Smearing bounds for a quantum plasma of three species

Point charges Z fill space on a rigid background of charge density −3/(4πr_s³), with Coulomb forces, in Hartree units. We bound the ground-state energy per particle, ε, at r_s = 0.02, 0.2, 0.8 and 6.

Species | Fixed share | Z | Mass | Statistics
A | 0.2 | 1 | 1 | Fermi, four flavours
B | 0.2 | 3 | 5 | Fermi, four flavours
C | 0.6 | 5 | 8 | Bose

Bounds are rounded outwards (lower ones down, upper ones up) unless marked ≈ or "about", and each species' trial energy is rounded up. Gaps come from the printed numbers.

Following Lieb and Narnhofer, smear each charge over a radius R, with a share Q(y) of it within yR. By Newton's theorem that lowers the repulsion, and with the self-energies Z²α/R added the electrostatic energy is positive. Here α = (1 + ∫₀¹Q²/y² dy)/2. The background costs ZβR²/(2r_s³) more, with β = ∫₀¹y² dQ. The best R = r_s∛(Zα/β) bounds the potential energy by −cZ^(5/3)/r_s, where c = (3/2)∛(α²β).

(a) The density ∝ y(1 + 2y) has Q = (5/13)y⁴ + (8/13)y⁵, so Q²/y² = (25/169)y⁶ + (80/169)y⁷ + (64/169)y⁸. Then 2α = 1 + 25/1183 + 10/169 + 64/1521 = 11950/10647, and β = 10/39 + 40/91 = 190/273. So ∛(α/β) = 0.9308 and c ≤ 0.9045.

(b) The density ∝ (1 + 5y²)(1 − y²)²/y has Q = (4/3)y² + 2y⁴ − 4y⁶ + (5/3)y⁸, so Q²/y² = (16/9)y² + (16/3)y⁴ − (20/3)y⁶ − (104/9)y⁸ + (68/3)y¹⁰ − (40/3)y¹² + (25/9)y¹⁴. Then 2α = 1 + 16/27 + 16/15 − 20/21 − 104/81 + 68/33 − 40/39 + 5/27 = 666112/405405, and β = 2/3 + 4/3 − 3 + 4/3 = 1/3. So ∛(α/β) = 1.351 and c ≤ 0.9123.

(c) The density ∝ y³(1 − y³) has Q = 3y⁶ − 2y⁹, so Q²/y² = 9y¹⁰ − 12y¹³ + 4y¹⁶. Then 2α = 1 + 9/11 − 6/7 + 4/17 = 1566/1309, and β = 9/4 − 18/11 = 27/44. So ∛(α/β) = 0.9915 and c ≤ 0.9050.

The uniform ball has α = β = 3/5 and c = 9/10, the best of these. Here ⟨Z^(5/3)⟩ = 0.2 + 0.2 × 6.24025 + 0.6 × 14.6201 = 10.2201, which one radius for all would raise to ∛(⟨Z²⟩²⟨Z⟩) = ∛(17² × 3.8) = 10.3172. Ideal Fermi seas bound the kinetic energy by (0.2 × 0.0977583 + 0.2 × 0.0195517)/r_s² ≈ 0.0234620/r_s². From above, fermions take the best of a Fermi sea, a polarized one and a polarized determinant of Gaussians on a bcc lattice while bosons take a Bogoliubov state or a bcc crystal of Gaussians. The species are either mixed but independent, or apart in neutral domains, and the table has each one's energy per particle.

r_s | 0.02 | 0.2 | 0.8 | 6
ε ≥, uniform balls of one radius | −405.7 | −45.85 | −11.58 | −1.547
ε ≥, (a) | −403.6 | −45.64 | −11.52 | −1.541
ε ≥, (b) | −407.6 | −46.04 | −11.62 | −1.554
ε ≥, (c) | −403.9 | −45.66 | −11.53 | −1.541
ε ≥, uniform balls with R ∝ ∛Z | −401.3 | −45.41 | −11.47 | −1.533
A mixed | 237.6 (sea) | 1.77 (sea) | −0.01 (sea) | −0.032 (crystal)
B mixed | −12.4 (sea) | −9.95 (crystal) | −3.13 (crystal) | −0.472 (crystal)
C mixed | −240.7 (crystal) | −48.72 (crystal) | −13.65 (crystal) | −1.945 (crystal)
ε ≤, mixed | −99.3 | −30.86 | −8.81 | −1.267
A apart | 1722.1 (sea) | 15.59 (sea) | 0.64 (sea) | −0.047 (polarized)
B apart | 53.9 (sea) | −15.01 (crystal) | −5.35 (crystal) | −0.852 (crystal)
C apart | −247.8 (Bogoliubov) | −52.22 (crystal) | −14.71 (crystal) | −2.102 (crystal)
ε ≤, apart | 206.6 | −31.21 | −9.76 | −1.441
best gap/(0.9⟨Z^(5/3)⟩/r_s) | 66% | 31% | 15% | 6.0%

With each species in its own neutral domain, the kinetic bound becomes about 0.152601/r_s², so ε ≥ −78.5 at r_s = 0.02. That exceeds the upper bound, so there they don't separate in that way.